A donor in an anisotropic sheet and a parabolic channel

The masses along x and y are 1 and 5. In effective atomic units H = ½p_x² + 0.1p_y² + 0.9y² − 1/r. Enclose E, the lowest level with even parity under x → −x and even parity under y → −y, in the 2D continuum.

Bounds are rounded outwards (lower ones down, upper ones up). Gaps and percentages come from the printed numbers.

Without the attraction the spectrum starts at E₀ = 0.3, the zero-point energy of the well.

Lowering every inverse mass to 0.2 and dropping the harmonic term leaves a Coulomb level with n = 1/2, so E ≥ −1/(2·0.2·0.5²) ≥ −10.000. From above, the trial function e^(−λr) with n, abs(m) = 1/2, 0 has ⟨H⟩ = 0.3λ² − 2λ + 0.675/λ², and λ = 3.4 gives E ≤ −3.273.

To prove E ≥ ε, show that H − ε has no negative eigenvalue. For a share t of the kinetic energy, write H − ε = [t(p² + λ²)/2 − 1/r] + W. The bracket is diagonal in the Sturmians, which are Coulomb functions with the common exponent λ and ⟨1/r⟩ = 1. Its entries are tλn − 1, with n = radial nodes + |m| + ½, so only the first few are negative. W is a sum of squares ‖Xψ‖². Projecting each Xψ on a few Sturmians can only lower it, and leaves a finite matrix (Bazley–Fox).

Take t = 0.2, λ = 7.2 and ε = −5.185, so that W = 0.4p_x² + 0.9y² + 0.001. Drop the last term, which is positive. Let c₁ to c₈ be ψ's coefficients on (n, abs(m)) = (1/2, 0), (3/2, 0), (5/2, 0), (5/2, 2), (7/2, 0), (7/2, 2), (9/2, 0), (9/2, 2). The bracket is nonnegative on all others, and on these it gives
  −0.28c₁² + 1.16c₂² + 2.6c₃² + 2.6c₄² + 4.04c₅² + 4.04c₆² + 5.48c₇² + 5.48c₈².
Projected on n ≤ 5/2, the term in p_x² adds
  0.6000(c₁ + (3/5)c₂ − c₃ − √3 c₄ − (3/5)c₅ − (√15/5)c₆)²
  + 0.8640(c₂ − c₅ − (√15/3)c₆)².
The term in y² adds
  9.042e-4(c₁ − 3c₂ + 3c₃ − (5√3/3)c₄ − c₅ + (√15/3)c₆)²
  + 0.003617(c₂ − 3c₃ + (5√3/6)c₄ + 3c₅ − (2√15/3)c₆ − c₇ + (√5/2)c₈)².
The sum has the diagonal 0.321, 2.25, 3.24, 4.42, 5.15, 5.87, 5.48, 5.48. Eliminating c₈ down to c₁ gives the pivots 5.48, 5.48, 5.87, 4.84, 4.27, 2.99, 1.76, 0.011. With no negative pivots, E ≥ −5.185.

Now every square is projected on n ≤ N + 1 and abs(m) ≤ max abs(m) + 1. The upper bound is Rayleigh–Ritz's on n ≤ N, with its own λ, and both are checked in interval arithmetic.
N | max abs(m) | functions | λ | t | lower | upper | gap/binding | seconds, given λ
1/2 | 0 | 1 | 7 | 0.2 | −5.4 | −3.26 | 0.48 | 0.03
3/2 | 1 | 2 | 7 | 0.19 | −5.18 | −3.27 | 0.43 | 0.03
5/2 | 2 | 4 | 7 | 0.18 | −4.62 | −3.98 | 0.14 | 0.03
9/2 | 4 | 9 | 7 | 0.17 | −4.40 | −4.128 | 0.061 | 0.03
13/2 | 6 | 16 | 7 | 0.17 | −4.31 | −4.162 | 0.033 | 0.02
19/2 | 9 | 30 | 7 | 0.17 | −4.243 | −4.1725 | 0.016 | 0.03
27/2 | 13 | 56 | 7 | 0.17 | −4.214 | −4.1778 | 0.0081 | 0.03
39/2 | 17 | 108 | 7 | 0.17 | −4.197 | −4.1793 | 0.0040 | 0.05
55/2 | 21 | 198 | 7 | 0.17 | −4.1890 | −4.1799 | 0.0020 | 0.07
79/2 | 27 | 378 | 7 | 0.17 | −4.1846 | −4.1800 | 0.0010 | 0.2
109/2 | 35 | 684 | 7 | 0.17 | −4.1825 | −4.1801 | 5.4e-4 | 0.6
The binding energy obeys 4.4801 ≤ E₀ − E ≤ 4.4825, and relative gaps use its lower end. The earlier lower bounds fall short of the best upper one by 130% (heaviest mass) and 22% (the worked projection).

At N = 55/2 and ε = −4.1890, W = 0.415p_x² + 0.015|p_y − 3iy|² + 0.765y² + 0.069. Without the term in p_x², the bound is −10.9; without |p_y − 3iy|², the bound is −4.45; without y², the bound is −4.205.

Keeping only the lowest angular momenta, at N = 55/2 and the same λ, with t searched afresh:
max abs(m) | its weight in ψ at N = 109/2 (uncertified) | lower | upper
0 | 0.9184 | −4.65 | −3.27
2 | 0.0755 | −4.237 | −4.06
4 | 0.0055 | −4.195 | −4.166
6 | 4.9e-4 | −4.1896 | −4.1782
8 | 4.8e-5 | −4.1890 | −4.1797

The best Ritz function's moments (uncertified), with the first trial's in brackets, are ⟨1/r⟩ ≈ 8.43 (6.80), ⟨x²⟩ ≈ 0.0791 (0.0649), ⟨y²⟩ ≈ 0.0198 (0.0649), ⟨p_x²⟩ ≈ 4.87 (5.78) and ⟨p_y²⟩ ≈ 18.0 (5.78).

Other levels, bounded the same way:
sector | level | lower | upper | level − E ≥ | ≤
odd in x, even in y | 1 | −0.1066 | −0.1065 | 4.0735 | 4.0760

Varying the coefficient of y²:
coefficient of y² | E₀ | binding at least | at most
0.144 | 0.12 | 4.3151 | 4.3203
0.576 | 0.24 | 4.4265 | 4.4317
0.9 | 0.3 | 4.4801 | 4.4825
2.304 | 0.48 | 4.6328 | 4.6379